Kerr modes with pair hopping on two triangles that share a side

The a are boson annihilation operators, with no limit on the numbers n = a†a. Enclose the lowest eigenvalue E₀ of
  (a) H = −4a₂†a₂ − 4a₃†a₃ + 7a₁†²a₁² + 7a₂†²a₂² + 7a₃†²a₃² + 7a₄†²a₄² − (3a₁² + 6a₂² + 6a₃² + 3a₄² + a₂†²a₁² + a₃†²a₁² + 2a₃†²a₂² + a₄†²a₂² + a₄†²a₃² + h.c.)
  (b) H = −4a₁†a₁ − 8a₂†a₂ − 8a₃†a₃ − 4a₄†a₄ + 7a₁†²a₁² + 9a₂†²a₂² + 9a₃†²a₃² + 7a₄†²a₄² − (4a₁² + 4a₂² + 4a₃² + 4a₄² + 2a₂†²a₁² + 2a₃†²a₁² + 2a₃†²a₂² + 2a₄†²a₂² + 2a₄†²a₃² + h.c.)
  (c) H = 2a₁†a₁ + 2a₄†a₄ + 8a₁†²a₁² + 8a₂†²a₂² + 8a₃†²a₃² + 8a₄†²a₄² − (12a₁² + 6a₂² + 6a₃² + 12a₄² + 2a₂†²a₁² + 2a₃†²a₁² + a₃†²a₂² + 2a₄†²a₂² + 2a₄†²a₃² + h.c.)

(a) With |A|² = A†A, put each term that changes the n's into a square:
  (1/2)|2a₁² − a₂²|² = 2a₁†²a₁² + (1/2)a₂†²a₂² − (a₂†²a₁² + h.c.)
  (1/2)|2a₁² − a₃²|² = 2a₁†²a₁² + (1/2)a₃†²a₃² − (a₃†²a₁² + h.c.)
  2|a₂² − a₃²|² = 2a₂†²a₂² + 2a₃†²a₃² − (2a₃†²a₂² + h.c.)
  (1/2)|a₂² − 2a₄²|² = (1/2)a₂†²a₂² + 2a₄†²a₄² − (a₄†²a₂² + h.c.)
  (1/2)|a₃² − 2a₄²|² = (1/2)a₃†²a₃² + 2a₄†²a₄² − (a₄†²a₃² + h.c.)
  3|−1 + a₁²|² = 3 + 3a₁†²a₁² − (3a₁² + h.c.)
  3|−2 + a₂²|² = 12 + 3a₂†²a₂² − (6a₂² + h.c.)
  3|−2 + a₃²|² = 12 + 3a₃†²a₃² − (6a₃² + h.c.)
  3|−1 + a₄²|² = 3 + 3a₄†²a₄² − (3a₄² + h.c.)
Since a†²a² = n(n − 1), what is left is −30 and a function of each whole number n:
  nothing on site 1
  n₂(n₂ − 1) − 4n₂ ≥ −6, at n₂ = 2
  n₃(n₃ − 1) − 4n₃ ≥ −6, at n₃ = 2
  nothing on site 4
The squares are nonnegative, so adding all this gives E₀ ≥ −42.

For an upper bound, take coherent states with α = (1, 1.4, 1.4, 1), which replace each a and a† by its α. Then ⟨H⟩ = −4·1.96 − 4·1.96 + 7 + 7·3.8416 + 7·3.8416 + 7 − 6 − 12·1.96 − 12·1.96 − 6 − 2·1.96 − 2·1.96 − 4·3.8416 − 2·1.96 − 2·1.96 = −37.984.

Hence −42 ≤ E₀ ≤ −37.984, a gap of 11% of the trial energy's depth below the vacuum (at 0).

(b) Take
  (1/10)|5a₁² − 4a₂²|² = (5/2)a₁†²a₁² + (8/5)a₂†²a₂² − (2a₂†²a₁² + h.c.)
  2|a₁² − a₃²|² = 2a₁†²a₁² + 2a₃†²a₃² − (2a₃†²a₁² + h.c.)
  2|a₂² − a₃²|² = 2a₂†²a₂² + 2a₃†²a₃² − (2a₃†²a₂² + h.c.)
  2|a₂² − a₄²|² = 2a₂†²a₂² + 2a₄†²a₄² − (2a₄†²a₂² + h.c.)
  (1/10)|4a₃² − 5a₄²|² = (8/5)a₃†²a₃² + (5/2)a₄†²a₄² − (2a₄†²a₃² + h.c.)
  (2/5)|−5 + 2a₁²|² = 10 + (8/5)a₁†²a₁² − (4a₁² + h.c.)
  (2/5)|−5 + 2a₂²|² = 10 + (8/5)a₂†²a₂² − (4a₂² + h.c.)
  (2/5)|−5 + 2a₃²|² = 10 + (8/5)a₃†²a₃² − (4a₃² + h.c.)
  (2/5)|−5 + 2a₄²|² = 10 + (8/5)a₄†²a₄² − (4a₄² + h.c.)
What is left is −40 and
  (9/10)n₁(n₁ − 1) − 4n₁ ≥ −33/5, at n₁ = 3
  (9/5)n₂(n₂ − 1) − 8n₂ ≥ −66/5, at n₂ = 3
  (9/5)n₃(n₃ − 1) − 8n₃ ≥ −66/5, at n₃ = 3
  (9/10)n₄(n₄ − 1) − 4n₄ ≥ −33/5, at n₄ = 3
So E₀ ≥ −398/5 = −79.6.

For an upper bound, take coherent states with α = (1.5, 1.5, 1.5, 1.5). Then ⟨H⟩ = −4·2.25 − 8·2.25 − 8·2.25 − 4·2.25 + 7·5.0625 + 9·5.0625 + 9·5.0625 + 7·5.0625 − 8·2.25 − 8·2.25 − 8·2.25 − 8·2.25 − 4·5.0625 − 4·5.0625 − 4·5.0625 − 4·5.0625 − 4·5.0625 = −65.25.

Hence −79.6 ≤ E₀ ≤ −65.25, a gap of 22% of the trial energy's depth below the vacuum (at 0).

(c) Take
  (1/10)|4a₁² − 5a₂²|² = (8/5)a₁†²a₁² + (5/2)a₂†²a₂² − (2a₂†²a₁² + h.c.)
  2|a₁² − a₃²|² = 2a₁†²a₁² + 2a₃†²a₃² − (2a₃†²a₁² + h.c.)
  (1/12)|3a₂² − 4a₃²|² = (3/4)a₂†²a₂² + (4/3)a₃†²a₃² − (a₃†²a₂² + h.c.)
  (1/10)|5a₂² − 4a₄²|² = (5/2)a₂†²a₂² + (8/5)a₄†²a₄² − (2a₄†²a₂² + h.c.)
  2|a₃² − a₄²|² = 2a₃†²a₃² + 2a₄†²a₄² − (2a₄†²a₃² + h.c.)
  (3/11)|−11 + 4a₁²|² = 33 + (48/11)a₁†²a₁² − (12a₁² + h.c.)
  (1/4)|−8 + 3a₂²|² = 16 + (9/4)a₂†²a₂² − (6a₂² + h.c.)
  (1/6)|−9 + 4a₃²|² = 27/2 + (8/3)a₃†²a₃² − (6a₃² + h.c.)
  (3/11)|−11 + 4a₄²|² = 33 + (48/11)a₄†²a₄² − (12a₄² + h.c.)
What is left is −191/2 and
  (2/55)n₁(n₁ − 1) + 2n₁ ≥ 0, at n₁ = 0
  nothing on site 2
  nothing on site 3
  (2/55)n₄(n₄ − 1) + 2n₄ ≥ 0, at n₄ = 0
So E₀ ≥ −191/2 = −95.5.

For an upper bound, take coherent states with α = (1.5, 1.5, 1.5, 1.5). Then ⟨H⟩ = 2·2.25 + 2·2.25 + 8·5.0625 + 8·5.0625 + 8·5.0625 + 8·5.0625 − 24·2.25 − 12·2.25 − 12·2.25 − 24·2.25 − 4·5.0625 − 4·5.0625 − 2·5.0625 − 4·5.0625 − 4·5.0625 = −82.125.

Hence −95.5 ≤ E₀ ≤ −82.125, a gap of 16% of the trial energy's depth below the vacuum (at 0).